Which operators carry a lower bound: 9 electrons in 6 orbitals of Cl···CH₃···SiH₃ with C 1.88 Å from Cl and 3.07 Å from Si

The reacting complex Cl···CH₃···SiH₃, with C 1.88 Å from Cl and 3.07 Å from Si, in a straight line. Its heavy atoms lie along y. We keep 9 electrons in 6 localized ROHF/def2-SVP orbitals of the doublet, and freeze the other 34. Filled in the mean field: 1 = s(Cl), 2 = σ(C–Cl), 3 = px(Cl), 4 = pz(Cl). Half filled: 5 = sp(Si). Empty: 6 = σ*(C–Cl).

Let a_p and b_p remove an up and a down electron from orbital p, and E_pq = a_p†a_q + b_p†b_q. Then H = Σ h_pq E_pq + ½ Σ (pq|rs) (E_pq E_rs − δ_qr E_ps) is defined by these rounded integrals, with h_pq = h_qp and (pq|rs) = (qp|rs) = (rs|pq). Any others are set to zero. That can drop small repulsion integrals, apart from their mean field, which we add to h. With that and the rounding, this H is only a model of the active space. Energies are in millihartree.
h11 = −4313, h22 = −3847, h33 = −3770, h44 = −3770, h55 = −1420, h66 = −2931, h12 = −297, h15 = 25, h16 = 98, h25 = −189, h26 = 499, h56 = 272
(11|11) = 609, (11|22) = 407, (11|33) = 522, (11|44) = 522, (11|55) = 121, (11|66) = 368, (22|22) = 581, (22|33) = 426, (22|44) = 426, (22|55) = 163, (22|66) = 506, (33|33) = 531, (33|44) = 471, (33|55) = 127, (33|66) = 369, (44|44) = 531, (44|55) = 127, (44|66) = 369, (55|55) = 412, (55|66) = 187, (66|66) = 521
(12|12) = 34, (13|13) = 106, (14|14) = 106, (15|15) = 2, (16|16) = 42, (23|23) = 28, (24|24) = 28, (25|25) = 6, (26|26) = 130, (34|34) = 30, (36|36) = 16, (46|46) = 16, (56|56) = 9
(11|12) = −16, (11|15) = −16, (11|16) = 33, (11|25) = 34, (11|26) = −113, (11|56) = −39, (22|12) = 53, (22|15) = 6, (22|16) = −58, (22|25) = 30, (22|26) = −4, (22|56) = −39, (33|12) = 23, (33|15) = −6, (33|16) = −12, (33|25) = 31, (33|26) = −93, (33|56) = −36, (44|12) = 23, (44|15) = −6, (44|16) = −12, (44|25) = 31, (44|26) = −93, (44|56) = −36, (55|12) = 4, (55|15) = 8, (55|16) = −11, (55|25) = −21, (55|26) = 29, (55|56) = 31, (66|12) = 24, (66|15) = 3, (66|16) = −43, (66|25) = 17, (66|26) = 60, (66|56) = −32
(12|15) = 7, (12|16) = −35, (12|25) = 4, (12|26) = −12, (12|56) = −2, (13|23) = 25, (13|36) = −16, (14|24) = 25, (14|46) = −16, (15|16) = −9, (15|26) = 4, (16|26) = −11, (16|56) = 2, (23|35) = 4, (23|36) = −19, (24|45) = 4, (24|46) = −19, (25|26) = −16, (25|56) = −5, (26|56) = 7, (35|36) = −3, (45|46) = −3

E₀ is the lowest energy of this finite-basis H for 9 electrons with total spin 1/2. ⟨H⟩ is linear in the moments γ_pq = ⟨E_pq⟩ and Γ(pq|rs) = ⟨E_pq E_rs⟩ − δ_qr γ_ps, the spin-free one- and two-electron reduced density matrices (RDMs). As H is real, we can take the state to be real, with γ_pq = γ_qp and Γ(pq|rs) = Γ(rs|pq) = Γ(qp|sr). Minimizing ⟨H⟩ over all values of the moments that meet a chosen set of necessary conditions is a semidefinite program, and gives a lower bound (the variational 2-RDM method, or bootstrap).

Our operators are the excitations E_pq, the triplet excitations M_pq = √6 b_p†a_q, the singlet pairs S_pq = b_q a_p + b_p a_q, the triplet pairs T_pq = √6 a_q a_p, the hole pairs S† and T†, and c_p = √2 a_p and c†. The square roots only clear fractions. Averaging a state over all directions of its spin leaves γ and Γ unchanged, so we always do so, for trial states too. Then γ and Γ determine the averages of our operators' products. Normal ordering gives
⟨E_pq†E_rs⟩ = δ_pr γ_qs + Γ(qp|rs)
⟨M_pq†M_rs⟩ = 3δ_pr γ_qs − Γ(qp|rs) − 2Γ(qs|rp)
⟨S_pq†S_rs⟩ = Γ(pr|qs) + Γ(ps|qr)
⟨T_pq†T_rs⟩ = Γ(pr|qs) − Γ(ps|qr)
For holes, add 2δ_pq w_rs + 2δ_rs w_pq − δ_ps w_rq − δ_rq w_ps to each Γ(pq|rs), where w = δ − γ.

The N-representability conditions that we impose are:
- Sum rules, two for the number of electrons and one for the total spin: Σ γ_pp = 9, Σ_r Γ(pq|rr) = 8γ_pq and Σ Γ(pq|qp) = −24.
- Box bounds: 0 ≤ γ_pp ≤ 2, 0 ≤ Γ(pp|qq) ≤ 4, and any other γ is within ±1 and Γ within ±2.
- ⟨A†A⟩ ≥ 0 for each single operator A above.
- The square O†O has ⟨O†O⟩ ≥ 0 for every real combination O of the operators in a chosen basis, so that their moment matrix ⟨A†B⟩ is positive semidefinite. It has a block for each type of operator, and the constant 1 counts as type E. Complete blocks give the P (S, T), Q (S†, T†) and G (E, M) conditions.

This H is small enough to diagonalize, so we do that first. To make a trial state, we take the main kets of the exact lowest state, and optimize and round their amplitudes. This trial state, which we don't normalize, gives an upper bound. In its kets, pq creates the singlet pair a_p†b_q† + a_q†b_p†, pp creates a_p†b_p†, and a lone p creates a_p†.
ψ = 200|11 22 33 44 5⟩ − 23|11 33 44 66 5⟩ − 5|12 33 44 66 5⟩ − 4|11 33 44 55 6⟩ − 4|22 33 44 66 5⟩ − 3|11 33 44 56 2⟩ − 2|11 22 33 66 5⟩ − 2|11 22 44 66 5⟩ + 2|11 33 44 66 2⟩ − |12 33 44 55 6⟩ − |16 22 33 44 5⟩ − |22 33 44 55 6⟩
Its energy is U ≈ −19084.977, and its correlation energy, counted from its first ket, is 17.0. The orbitals hold 2.00, 1.97, 2.00, 2.00, 1.00 and 0.03 electrons. By the gap we mean U minus the lower bound, and by a gain or loss a rise or fall of the lower bound. We also use E₀ to judge our progress and decide when to stop.

We start with all 157 operators in the basis. The bound is then −19085.175, and the gap is 0.198. Adding the T1 and T2 conditions as well, ⟨O†O + OO†⟩ ≥ 0 for every cubic O, would leave 0.089. The question is which of our operators the bound needs, if we let the gap grow to a limit of about 1.7. Choices are made before rounding, and ties or very near ties are broken arbitrarily. Gains, losses and computed bounds follow from the rounded gaps, so a very small gain or loss shows as zero. Moments, matrix entries, weights and other diagnostics are each rounded from unrounded values, so they can disagree in the last digits, or show as zero when small. Numbers are computed in floating point unless they are called proved. Proved bounds are rounded outwards, and the windows between them come from the printed numbers, as do percentages. By the minimizer we mean the optimal moments, taken near their analytic centre if they aren't unique.

Leaving aside the smallest blocks:
block | operators | gap without it | gap with no other block
E | 37 | 0.358 | 25.57
M | 36 | 0.991 | 177.5
S | 21 | 0.544 | 2303
S† | 21 | 2.660 | 1585
T | 15 | 0.198 | 6400
T† | 15 | 0.217 | 6014

The dual solution is a certificate: it writes ⟨H⟩ as the bound plus nonnegative terms, such as weighted squares. A term's slack is its value in ψ, so the slacks add up to the gap and show where the bound, or ψ, falls short. In a tight certificate, an operator's square can therefore have a large weight only if the operator nearly annihilates ψ. A certificate's split into squares isn't unique, so squares that we quote in different places can come from different splits.

These are some of the certificate's main squares:
weight | operator | slack
221 | E55 + 0.24 E56 + 0.19 E16 − 0.59 + … | 0.020
204 | S16† + 0.83 S26† − 0.39 S22† − 0.33 S12† + … | 0.002
196 | M16 + 0.24 M26 − 0.18 M11 + 0.07 M12 + … | 0.014
130 | M26 − 0.4 M12 − 0.34 M22 − 0.17 M66 + … | 0.039
78 | S11† + 0.36 S33† + 0.36 S44† + 0.29 S22† + … | 0.008
74 | E26 − 0.56 E16 + 0.23 E15 + 0.13 E62 + … | 0.012
50 | E12 + 0.4 E16 − 0.23 E11 + 0.23 E22 + … | 0.003
43 | M12 + 0.64 M66 − 0.35 M22 − 0.25 M11 + … | 0.062
7.9 | S66 + 0.27 S55 + 0.11 S22 − 0.1 S56 + … | 0.007
Since E56 takes an electron from the nearly empty σ*(C–Cl), it nearly annihilates ψ, and its square averages to only 0.016 there.
Since S16† puts an electron into the nearly full s(Cl), it nearly annihilates ψ, and its square averages to only 0.0001 there.
To see why E26 and E62 go together, note that E26|11 33 44 66 5⟩ = E62|11 22 33 44 5⟩. These kets have amplitudes −23 and 200 in ψ, so they cancel in E26 + 0.12 E62. Its square averages to 0.0020 in ψ, against 0.028 for E26 alone.

We first remove the whole of blocks T, c and c†, which leaves a gap of 0.198. We then try removing each operator in turn, and drop E13, E14, E31, E33, E34, E35, E41, E43, E44, E45, E53, E54, M13, M14, M33, M34, M35, M43, M44, M45, M56, S13, S14, S15, S16, S23, S24, S26, S34, S35, S36, S45, S46, S56, S34†, T34† and T56†, which add little. That leaves a gap of 0.206. From here we remove one operator at a time. Removing an operator is like adding an infinite ε to its diagonal entry in the moment matrix. As ε grows, the bound falls at the rate Z, the operator's diagonal entry in the certificate's Gram matrix. But Z shrinks as other operators take over, at first over the range r = −Z/(dZ/dε). So Zr is a rough guide to the loss. It is usually too low, and far too low if the others can't take over fully. One extra solve gives Z and r for every operator, from the interior-point solver's Hessian on the central path at a barrier weight of gap/200. The first time, we try every removal by solving again. After that we try the four with the least Zr, five at random, and those that lost least when last tried. We take the one that loses least, and the tables show it with a random sample of the others that we tried.

Next we remove these, with the gap after each: S25 → 0.207; M31 → 0.208; M41 → 0.210; T12† → 0.212; S33 → 0.214; S44 → 0.215; M21 → 0.217; E65 → 0.220.

With 85 operators left, the gap is 0.220. We try 10 removals, and show 6.
operator | Z | r | Zr | loss
1 | 54 | 0.000041 | 0.002 | 0.004
E23 | 0.26 | 0.0085 | 0.002 | 0.004
E52 | 0.085 | 0.61 | 0.052 | 0.083
S44† | 82 | 0.0017 | 0.14 | 437
T23† | 19 | 0.00038 | 0.007 | 0.105
T36† | 16 | 0.00076 | 0.012 | 0.088
We remove E23, which moves an electron from px(Cl) to σ(C–Cl).

Next we remove these, with the gap after each: the constant → 0.226; E24 → 0.227; E32 → 0.229; E42 → 0.229; M53 → 0.231; M54 → 0.234.

With 78 operators left, the gap is 0.234. We try 11 removals, and show 7.
operator | Z | r | Zr | loss
E11 | 8.0 | 0.0014 | 0.011 | 0.041
E16 | 58 | 0.000067 | 0.004 | 0.018
S11 | 0.0018 | 1.9 | 0.003 | 0.004
S22 | 0.043 | 0.29 | 0.012 | 0.049
S13† | 108 | 0.000037 | 0.004 | 0.037
S23† | 50 | 0.00013 | 0.007 | 0.405
T16† | 38 | 0.00020 | 0.008 | 0.006
We remove S11, which takes a singlet pair from s(Cl).

With 77 operators left, the gap is 0.238. We try 12 removals, and show 8.
operator | Z | r | Zr | loss
E16 | 60 | 0.000067 | 0.004 | 0.018
M15 | 3.4 | 0.0010 | 0.003 | 0.044
M23 | 0.29 | 0.024 | 0.007 | 0.014
S13† | 108 | 0.000037 | 0.004 | 0.037
S14† | 108 | 0.000037 | 0.004 | 0.037
S26† | 167 | 0.0011 | 0.18 | 0.230
T16† | 38 | 0.00020 | 0.008 | 0.007
T25† | 0.77 | 0.0084 | 0.006 | 0.007
We remove T16†, which puts a triplet pair into s(Cl) and σ*(C–Cl). That makes E55 matter more: its loss rises from 2.050 to 2.84.
The new minimizer has γ56 = −0.007 (−0.003 in ψ; coefficient 544 in ⟨H⟩, counting every term with this moment). For A = T16†, B = T15†, C = T26† and D = T25†,
⟨A†A⟩ = 6 − 3γ11 − 3γ66 + Γ(11|66) − Γ(16|61) = 0.00021
⟨A†B⟩ = −3γ56 + Γ(11|56) − Γ(15|61) = 0.00099, ⟨B†B⟩ = 6 − 3γ11 − 3γ55 + Γ(11|55) − Γ(15|51) = 0.00425
⟨A†C⟩ = −3γ12 + Γ(12|66) − Γ(16|62) = −0.00089, ⟨B†C⟩ = Γ(12|56) − Γ(16|52) = −0.00114, ⟨C†C⟩ = 6 − 3γ22 − 3γ66 + Γ(22|66) − Γ(26|62) = 0.0020
⟨A†D⟩ = Γ(12|65) − Γ(15|62) = −0.0026, ⟨B†D⟩ = −3γ12 + Γ(12|55) − Γ(15|52) = −0.0137, ⟨C†D⟩ = −3γ56 + Γ(22|56) − Γ(25|62) = 0.0062, ⟨D†D⟩ = 6 − 3γ22 − 3γ55 + Γ(22|55) − Γ(25|52) = 0.048
So O = A − 0.8B + 0.6C − 0.2D has ⟨O†O⟩ = −0.00082, against 0.00043 in ψ.

With 76 operators left, the gap is 0.245. We try 11 removals, and show 6.
operator | Z | r | Zr | loss
E66 | 17 | 0.0089 | 0.15 | 0.351
M15 | 4.0 | 0.00094 | 0.004 | 0.047
S13† | 100 | 0.000036 | 0.004 | 0.032
S23† | 47 | 0.00012 | 0.006 | 0.433
T15† | 7.2 | 0.00071 | 0.005 | 0.005
T36† | 21 | 0.0010 | 0.021 | 0.492
We remove T15†, which puts a triplet pair into s(Cl) and sp(Si).
The new minimizer has γ56 = −0.007 (−0.003 in ψ; coefficient 544 in ⟨H⟩) and Γ(15|52) = −0.0006 (−0.0035 in ψ; coefficient 0 in ⟨H⟩). For A = T15†, B = T26† and C = T25†,
⟨A†A⟩ = 6 − 3γ11 − 3γ55 + Γ(11|55) − Γ(15|51) = 0.0041
⟨A†B⟩ = Γ(12|56) − Γ(16|52) = 0.0002, ⟨B†B⟩ = 6 − 3γ22 − 3γ66 + Γ(22|66) − Γ(26|62) = 0.0019
⟨A†C⟩ = −3γ12 + Γ(12|55) − Γ(15|52) = −0.0138, ⟨B†C⟩ = −3γ56 + Γ(22|56) − Γ(25|62) = 0.0068, ⟨C†C⟩ = 6 − 3γ22 − 3γ55 + Γ(22|55) − Γ(25|52) = 0.047
So O = A − 0.8B + 0.4C has ⟨O†O⟩ = −0.0029, against 0.00084 in ψ.

Next we remove these, with the gap after each: T25† → 0.250; T26† → 0.250; S12 → 0.258; E36 → 0.270; E63 → 0.270.

With 70 operators left, the gap is 0.270. We try 11 removals, and show 8.
operator | Z | r | Zr | loss
E12 | 88 | 0.00012 | 0.011 | 0.012
E26 | 145 | 0.0013 | 0.19 | 0.310
E46 | 49 | 0.00035 | 0.017 | 0.006
E64 | 0.011 | 0.73 | 0.008 | 0.006
S13† | 101 | 0.000035 | 0.004 | 0.023
S14† | 98 | 0.000039 | 0.004 | 0.023
S36† | 45 | 0.000087 | 0.004 | 0.870
S66† | 0.79 | 0.30 | 0.24 | 1.405
We remove E46, which moves an electron from σ*(C–Cl) to pz(Cl).
The new minimizer has Γ(46|46) = −0.025 (−0.020 in ψ; coefficient 16 in ⟨H⟩). For A = E46 and B = E64,
⟨A†A⟩ = γ66 + Γ(46|64) = 0.00006
⟨A†B⟩ = Γ(46|46) = −0.025, ⟨B†B⟩ = γ44 + Γ(46|64) = 1.97
So O = A + 0.01B has ⟨O†O⟩ = −0.00024, against less than 0.000001 in ψ.

Next we remove E64, which leaves a gap of 0.276.

With 68 operators left, the gap is 0.276. We try 13 removals, and show 7.
operator | Z | r | Zr | loss
E12 | 87 | 0.00011 | 0.010 | 0.012
M24 | 0.25 | 0.025 | 0.006 | 0.012
M42 | 14 | 0.00071 | 0.010 | 0.016
S14† | 102 | 0.000036 | 0.004 | 0.022
S36† | 45 | 0.000089 | 0.004 | 0.875
S66† | 0.79 | 0.30 | 0.24 | 1.410
T36† | 13 | 0.0020 | 0.026 | 0.570
We remove E12, which moves an electron from σ(C–Cl) to s(Cl). That makes S22† matter more: its loss rises from 0.927 to 69.0.
The new minimizer has γ25 = −0.0002 (−0.0014 in ψ; coefficient −378 in ⟨H⟩) and Γ(15|66) = −0.0009 (0.0005 in ψ; coefficient 6 in ⟨H⟩). For A = E15, B = E12, C = E25 and D = E66,
⟨A†A⟩ = γ55 + Γ(15|51) = 0.00049
⟨A†B⟩ = γ25 + Γ(12|51) = 0.00025, ⟨B†B⟩ = γ22 + Γ(12|21) = 0.00382
⟨A†C⟩ = Γ(15|52) = −0.00119, ⟨B†C⟩ = Γ(12|52) = 0.00012, ⟨C†C⟩ = γ55 + Γ(25|52) = 0.0087
⟨A†D⟩ = Γ(15|66) = −0.00091, ⟨B†D⟩ = Γ(12|66) = 0.01419, ⟨C†D⟩ = Γ(25|66) = −0.0012, ⟨D†D⟩ = γ66 + Γ(66|66) = 0.0605
So O = A − 0.8B + 0.2C + 0.2D has ⟨O†O⟩ = −0.00021, against 0.00062 in ψ.

With 67 operators left, the gap is 0.288. We try 13 removals, and show 8.
operator | Z | r | Zr | loss
E15 | 4.2 | 0.0010 | 0.004 | 0.069
E21 | 0.56 | 0.011 | 0.006 | 0.006
E26 | 147 | 0.0016 | 0.24 | 0.486
M23 | 0.25 | 0.024 | 0.006 | 0.011
S13† | 108 | 0.000038 | 0.004 | 0.232
S14† | 108 | 0.000038 | 0.004 | 0.232
S46† | 46 | 0.00010 | 0.005 | 0.954
T14† | 58 | 0.00017 | 0.010 | 0.040
We remove E21, which moves an electron from s(Cl) to σ(C–Cl). That makes E55 matter more: its loss rises from 3.30 to 4.59.

Next we remove M23, which leaves a gap of 0.306.

With 65 operators left, the gap is 0.306. We try 11 removals, and show 5.
operator | Z | r | Zr | loss
M24 | 0.26 | 0.025 | 0.007 | 0.012
M32 | 2.4 | 0.0012 | 0.003 | 0.004
M42 | 14 | 0.00072 | 0.010 | 0.016
S14† | 104 | 0.000039 | 0.004 | 0.219
S35† | 21 | 0.00022 | 0.005 | 1.440
We remove M32, which moves an electron from σ(C–Cl) to px(Cl) and flips its spin.

With 64 operators left, the gap is 0.310. We try 13 removals, and show 6.
operator | Z | r | Zr | loss
M22 | 38 | 0.0045 | 0.17 | 0.226
M24 | 0.26 | 0.025 | 0.007 | 0.012
S13† | 112 | 0.000039 | 0.004 | 0.218
S15† | 6.0 | 0.00092 | 0.006 | 0.022
S35† | 24 | 0.00017 | 0.004 | 1.437
S36† | 66 | 0.00031 | 0.020 | 6.27
We remove M24, which moves an electron from pz(Cl) to σ(C–Cl) and flips its spin.
The new minimizer has Γ(26|44) = 0.038 (0.026 in ψ; coefficient −186 in ⟨H⟩). For A = M42, B = M46, C = M24 and D = M64,
⟨A†A⟩ = 3γ22 − 2Γ(22|44) − Γ(24|42) = 0.00117
⟨A†B⟩ = 3γ26 − Γ(24|46) − 2Γ(26|44) = −0.00025, ⟨B†B⟩ = 3γ66 − 2Γ(44|66) − Γ(46|64) = 0.00114
⟨A†C⟩ = −3Γ(24|24) = −0.0098, ⟨B†C⟩ = −3Γ(24|64) = −0.0009, ⟨C†C⟩ = 3γ44 − 2Γ(22|44) − Γ(24|42) = 0.085
⟨A†D⟩ = −3Γ(24|64) = −0.001, ⟨B†D⟩ = −3Γ(46|46) = 0.080, ⟨C†D⟩ = −Γ(24|46) − 2Γ(26|44) = −0.06, ⟨D†D⟩ = 3γ44 − 2Γ(44|66) − Γ(46|64) = 5.91
So O = A + 0.9B + 0.1C − 0.01D has ⟨O†O⟩ = −0.00034, against 0.00010 in ψ.

Next we remove these, with the gap after each: M42 → 0.326; M63 → 0.342; M36 → 0.342.

With 60 operators left, the gap is 0.342. We try 12 removals, and show 9.
operator | Z | r | Zr | loss
E16 | 51 | 0.00030 | 0.015 | 0.030
M51 | 0.0065 | 1.8 | 0.012 | 0.021
M62 | 1.4 | 0.55 | 0.77 | 0.711
M64 | 0.011 | 2.8 | 0.031 | 0.015
S22 | 0.025 | 0.80 | 0.020 | 0.046
S13† | 121 | 0.000038 | 0.005 | 0.201
S14† | 113 | 0.000042 | 0.005 | 0.201
S15† | 6.1 | 0.00093 | 0.006 | 0.020
T46† | 25 | 0.0055 | 0.14 | 1.587
We remove M64, which moves an electron from pz(Cl) to σ*(C–Cl) and flips its spin.
The new minimizer has Γ(46|46) = −0.031 (−0.020 in ψ; coefficient 16 in ⟨H⟩) and γ66 = 0.03055 (0.03083 in ψ). For A = M46 and B = M64,
⟨A†A⟩ = 3γ66 − 2Γ(44|66) − Γ(46|64) = 0.00115
⟨A†B⟩ = −3Γ(46|46) = 0.094, ⟨B†B⟩ = 3γ44 − 2Γ(44|66) − Γ(46|64) = 5.91
So O = A − 0.016B has ⟨O†O⟩ = −0.00035, against 0.00021 in ψ.

Next we remove these, with the gap after each: M46 → 0.357; S15† → 0.378; M51 → 0.399.

With 56 operators left, the gap is 0.399. We try 14 removals, and show 6.
operator | Z | r | Zr | loss
E11 | 3.6 | 0.010 | 0.036 | 0.077
E25 | 3.9 | 0.013 | 0.051 | 0.095
E51 | 0.030 | 0.72 | 0.022 | 0.041
M16 | 102 | 0.0027 | 0.28 | 0.987
S35† | 33 | 0.00016 | 0.005 | 1.683
S56† | 0.20 | 1.6 | 0.32 | 24.40
We remove E51, which moves an electron from s(Cl) to sp(Si).

With 55 operators left, the gap is 0.440. We try 14 removals, and show 8.
operator | Z | r | Zr | loss
E15 | 8.6 | 0.0011 | 0.009 | 0.216
E16 | 46 | 0.00077 | 0.035 | 0.132
M12 | 114 | 0.0069 | 0.79 | 16.83
S22 | 0.025 | 0.80 | 0.020 | 0.045
S13† | 123 | 0.000050 | 0.006 | 0.322
S22† | 63 | 0.0040 | 0.25 | 180.9
S55† | 24 | 0.0029 | 0.070 | 4.32
T24† | 52 | 0.0016 | 0.083 | 1.216
We remove S22, which takes a singlet pair from σ(C–Cl).
The new minimizer has Γ(56|56) = −0.0090 (0.000 in ψ; coefficient 9 in ⟨H⟩), Γ(22|22) = 1.97, Γ(25|25) = 0.001, Γ(26|26) = −0.224, Γ(55|55) = 0.003 and Γ(66|66) = 0.030. For O = S55 + 0.9 S66 + 0.1 S22,
⟨O†O⟩ = 2Γ(55|55) + 1.62Γ(66|66) + 0.02Γ(22|22) + 3.6Γ(56|56) + 0.4Γ(25|25) + 0.36Γ(26|26) = 0.006 + 0.049 + 0.039 − 0.032 + 0.000 − 0.081 = −0.019, against 0.0082 in ψ.

Next we remove E11, which leaves a gap of 0.555.

With 53 operators left, the gap is 0.555. We try 16 removals, and show 7.
operator | Z | r | Zr | loss
E25 | 4.4 | 0.016 | 0.070 | 0.125
E55 | 118 | 0.016 | 1.9 | 10.79
M25 | 2.7 | 0.029 | 0.078 | 16.36
M65 | 0.017 | 11 | 0.19 | 0.704
S55 | 6.8 | 0.011 | 0.075 | 0.352
S13† | 129 | 0.000054 | 0.007 | 0.413
S14† | 129 | 0.000054 | 0.007 | 0.413
We remove E25, which moves an electron from sp(Si) to σ(C–Cl).
The new minimizer has Γ(16|52) = −0.016 (0.001 in ψ; coefficient 0 in ⟨H⟩), γ55 = 1.001, γ66 = 0.032, Γ(16|61) = −0.029 and Γ(25|52) = −0.990. For O = E16 + 0.8 E25,
⟨O†O⟩ = [γ66 + Γ(16|61)] + 0.64[γ55 + Γ(25|52)] + 1.6Γ(16|52) = 0.0030 + 0.0070 − 0.0256 = −0.0156, against 0.013 in ψ.

Next we remove these, with the gap after each: E52 → 0.810; M52 → 1.059.

With 50 operators left, the gap is 1.059. We try 12 removals, and show 7.
operator | Z | r | Zr | loss
E22 | 21 | 0.11 | 2.3 | 9.80
S55 | 5.3 | 0.017 | 0.090 | 0.260
S66 | 0.79 | 0.11 | 0.087 | 0.260
S13† | 135 | 0.00011 | 0.015 | 6.19
S14† | 135 | 0.00011 | 0.015 | 6.19
S35† | 37 | 0.00040 | 0.015 | 10.77
S44† | 139 | 0.021 | 2.9 | 628
We remove S55, which takes a singlet pair from sp(Si).
The new minimizer has Γ(56|56) = −0.073 (0.00 in ψ; coefficient 9 in ⟨H⟩), Γ(55|55) = 0.00 and Γ(66|66) = 0.03. For O = S55 + 0.8 S66,
⟨O†O⟩ = 2Γ(55|55) + 1.28Γ(66|66) + 3.2Γ(56|56) = 0.000 + 0.038 − 0.234 = −0.196, against 0.040 in ψ.

Next we remove these, with the gap after each: S66 → 1.319; E61 → 1.614.

Every removal that we try now would take the gap past our limit, so we stop. A check of all the removals shows that the cheapest, of M66, would raise it to 2.131. We end with these 47 operators, for which the bound is −19086.591 and the gap is 1.614:
Block E: E15, E16, E22, E26, E55, E56, E62, E66
Block M: M11, M12, M15, M16, M22, M25, M26, M55, M61, M62, M65, M66
Block S†: all but S15† and S34†
Block T†: T13†, T14†, T23†, T24†, T35†, T36†, T45†, T46†

Losses don't add. Two operators that can stand in for each other lose more together than the sum, and two that need each other lose less. We try a random 40 of the 667 pairs that share an orbital or a block. These are the three that lose most relative to the sum, the two that lose least, and three more at random:
A | B | without A | without B | without both
E15 | S56† | 2.87 | 29.6 | 30.3
E22 | E56 | 10.12 | 15.47 | 17.62
E26 | M12 | 1.63 | 36.9 | 224.0
E56 | S56† | 15.47 | 29.6 | 145.6
E56 | T36† | 15.47 | 26.67 | 137.8
M11 | S11† | 3.49 | 538 | 667
M62 | S26† | 2.20 | 180.1 | 182.8
S12† | S33† | 208.5 | 627 | 736

The sum-of-squares certificate for the conditions that we chose, rounded to rational numbers and verified in exact arithmetic, proves E₀ ≥ −19086.591. These are some of its main squares:
weight | operator | slack
332 | S12† + 0.3 S22† − 0.23 S11† − 0.18 S16† + … | 0.05
173 | S26† − 0.32 S22† + 0.27 S16† − 0.13 S11† + … | 0.02
158 | S11† − 0.29 S16† + 0.14 S22† + 0.05 S66† + … | 0.05
85 | M26 − 0.54 M11 − 0.49 M22 − 0.21 M66 + … | 0.21
84 | E26 − 0.48 E16 + 0.2 E15 + 0.13 E62 + … | 0.29
83 | E55 − 0.49 E22 + 0.48 E56 − 0.47 E66 + … | 0.18
Note that S11†|22 33 44 66 5⟩ = S66†|11 22 33 44 5⟩. These kets have amplitudes −4 and 200 in ψ, so they cancel in S11† + 0.02 S66†. Its square averages to 0.00010 in ψ, against 0.0017 for S11† alone.

With the trial state, we have proved −19086.591 ≤ E₀ ≤ −19084.976, a window of 1.615, or 10% of ψ's correlation energy. Our earlier diagonalization gave E₀ ≈ −19085.065, so the lower bound is off by 1.526 and the upper by 0.089.